Squares of spin sums for a Heisenberg magnet on a ring of seven sites

Site i has spin sᵢ and spin vector Sᵢ (ħ = 1). Enclose the lowest eigenvalue E₀ of
  (a) H = S₁·S₂ + S₁·S₇ + S₂·S₃ + S₃·S₄ + S₄·S₅ + S₅·S₆ + S₆·S₇, with all spins 5/2
  (b) H = 2S₁·S₂ + 2S₁·S₇ + 2S₂·S₃ − S₃·S₄ + 2S₄·S₅ + 2S₅·S₆ − S₆·S₇, with all spins 3/2

Bounds are rounded outwards (lower ones down, upper ones up). Percentages come from the rounded numbers as printed, and those for product states are rounded up.

(a) Each Sᵢ² is a number, so any diagonal may be added to the matrix of couplings. The diagonal (3/2, 2, 2, 3/2, 2, 2, 2) makes it positive semidefinite:
  2H + (3/2)S₁² + 2S₂² + 2S₃² + (3/2)S₄² + 2S₅² + 2S₆² + 2S₇² = (1/2)(S₁ + 2S₂ + S₃)² + (1/4)(2S₁ − S₃ + 2S₇)² + (1/2)(S₄ + 2S₅ + S₆)² + (1/4)(2S₃ + 2S₄ − S₆)² + (1/4)(S₃ + 2S₆ + 2S₇)² + (1/4)S₆².
So E₀ ≥ −[(3/2)·(35/4) + 2·(35/4) + 2·(35/4) + (3/2)·(35/4) + 2·(35/4) + 2·(35/4) + 2·(35/4)]/2 = −455/8 = −56.875. Not every square can vanish:
  (S₁ + 2S₂ + S₃)² ≥ 5. With A = S₁ + S₃ and B = S₂ it equals 2(A + B)² − A² + 2B², which is least when A + B, A and B have the spins 3/2, 4 and 5/2.
  (2S₁ − S₃ + 2S₇)² ≥ 27/4. With A = S₁ + S₇ and B = S₃ it equals −2(A + B)² + 6A² + 3B², which is least when the spins are 7/2, 1 and 5/2.
  (S₄ + 2S₅ + S₆)² ≥ 5. With A = S₄ + S₆ and B = S₅ it equals 2(A + B)² − A² + 2B², which is least when the spins are 3/2, 4 and 5/2.
  (2S₃ + 2S₄ − S₆)² ≥ 27/4. With A = S₃ + S₄ and B = S₆ it equals −2(A + B)² + 6A² + 3B², which is least when the spins are 7/2, 1 and 5/2.
  (S₃ + 2S₆ + 2S₇)² ≥ 11/4. With A = S₃ and B = S₆ + S₇ it equals 2(A + B)² − A² + 2B², which is least when the spins are 3/2, 5/2 and 1.
  S₆² ≥ 35/4, as its spin is at least 5/2.
This adds [(1/2)·5 + (1/4)·(27/4) + (1/2)·5 + (1/4)·(27/4) + (1/4)·(11/4) + (1/4)·(35/4)]/2, and E₀ ≥ −205/4 = −51.25.

For an upper bound, take coherent spins in a plane, with sites 1 to 7 at 0°, 150°, 330°, 120°, 270°, 60°, 210°. Each bond gives its coupling times sᵢsⱼ times a cosine. Leaving out any zeros, ⟨H⟩ = (25/4)·(−√3/2) + (25/4)·(−√3/2) + (25/4)·(−1) + (25/4)·(−√3/2) + (25/4)·(−√3/2) + (25/4)·(−√3/2) + (25/4)·(−√3/2) = −25/4 − 75√3/4 ≤ −38.7259. For classical vectors of lengths sᵢ the same identity gives H ≥ −325/8, so no product state is more than 5.0% deeper.

Hence −51.25 ≤ E₀ ≤ −38.7259, a gap of 32% of the trial energy's depth below the spectrum's mean (at 0).

(b) The diagonal (7/2, 7/2, 3, 3, 7/2, 3, 3) makes the couplings positive semidefinite:
  2H + (7/2)S₁² + (7/2)S₂² + 3S₃² + 3S₄² + (7/2)S₅² + 3S₆² + 3S₇² = (1/3)(2S₂ + 3S₃ − S₄)² + (1/3)(2S₅ + 3S₆ − S₇)² + (1/6)(S₂ + 4S₄ + 3S₅)² + (1/8)(4S₁ + 4S₂ − S₅)² + (1/6)(3S₁ + S₅ + 4S₇)² + (3/8)S₅².
So E₀ ≥ −[(7/2)·(15/4) + (7/2)·(15/4) + 3·(15/4) + 3·(15/4) + (7/2)·(15/4) + 3·(15/4) + 3·(15/4)]/2 = −675/16 = −42.1875. Also
  (4S₁ + 4S₂ − S₅)² ≥ 15/4. With A = S₁ + S₂ and B = S₅ it equals −4(A + B)² + 20A² + 5B², which is least when the spins are 3/2, 0 and 3/2.
  S₅² ≥ 15/4, as its spin is at least 3/2.
This adds [(1/8)·(15/4) + (3/8)·(15/4)]/2, and E₀ ≥ −165/4 = −41.25.

For an upper bound, take coherent spins in a plane, with sites 1 to 7 at 0°, 150°, 300°, 270°, 90°, 240°, 210°. Then ⟨H⟩ = (9/2)·(−√3/2) + (9/2)·(−√3/2) + (9/2)·(−√3/2) − (9/4)·(√3/2) + (9/2)·(−1) + (9/2)·(−√3/2) − (9/4)·(√3/2) = −9/2 − 45√3/4 ≤ −23.9855. For classical vectors the same identity gives H ≥ −405/16, so no product state is more than 5.6% deeper.

To do better, take the state with
  S₂ + S₇ (spin 3) and S₁ + S₃ (spin 3) coupled to spin 0, with scalar product −12
  S₅ and S₄ + S₆ (spin 3) coupled to spin 3/2 up, with scalar product −6 and ⟨S₄ᶻ⟩ = ⟨S₆ᶻ⟩ = 6/5, ⟨S₅ᶻ⟩ = −9/10
In a group of sites at its largest spin p, Sᵢ acts as sᵢ/p times the group's spin, and an inner bond gives sᵢsⱼ. The moments follow from a rule: if spins p and q are coupled to total spin S with Sᶻ = S, the first has the mean z component [S(S+1) + p(p+1) − q(q+1)]/(2S + 2). A bond between separate factors of the state gives ⟨Sᵢᶻ⟩⟨Sⱼᶻ⟩. This gives ⟨H⟩ = 2·(−3) + 2·(−3) + 2·(−3) + 2·(−3) + 2·(−3) = −30.

Hence −41.25 ≤ E₀ ≤ −30, a gap of 38% of the trial energy's depth below the spectrum's mean (at 0). Numerically (uncertified) E₀ ≈ −31.5093, so the lower bound has 87% of the slack.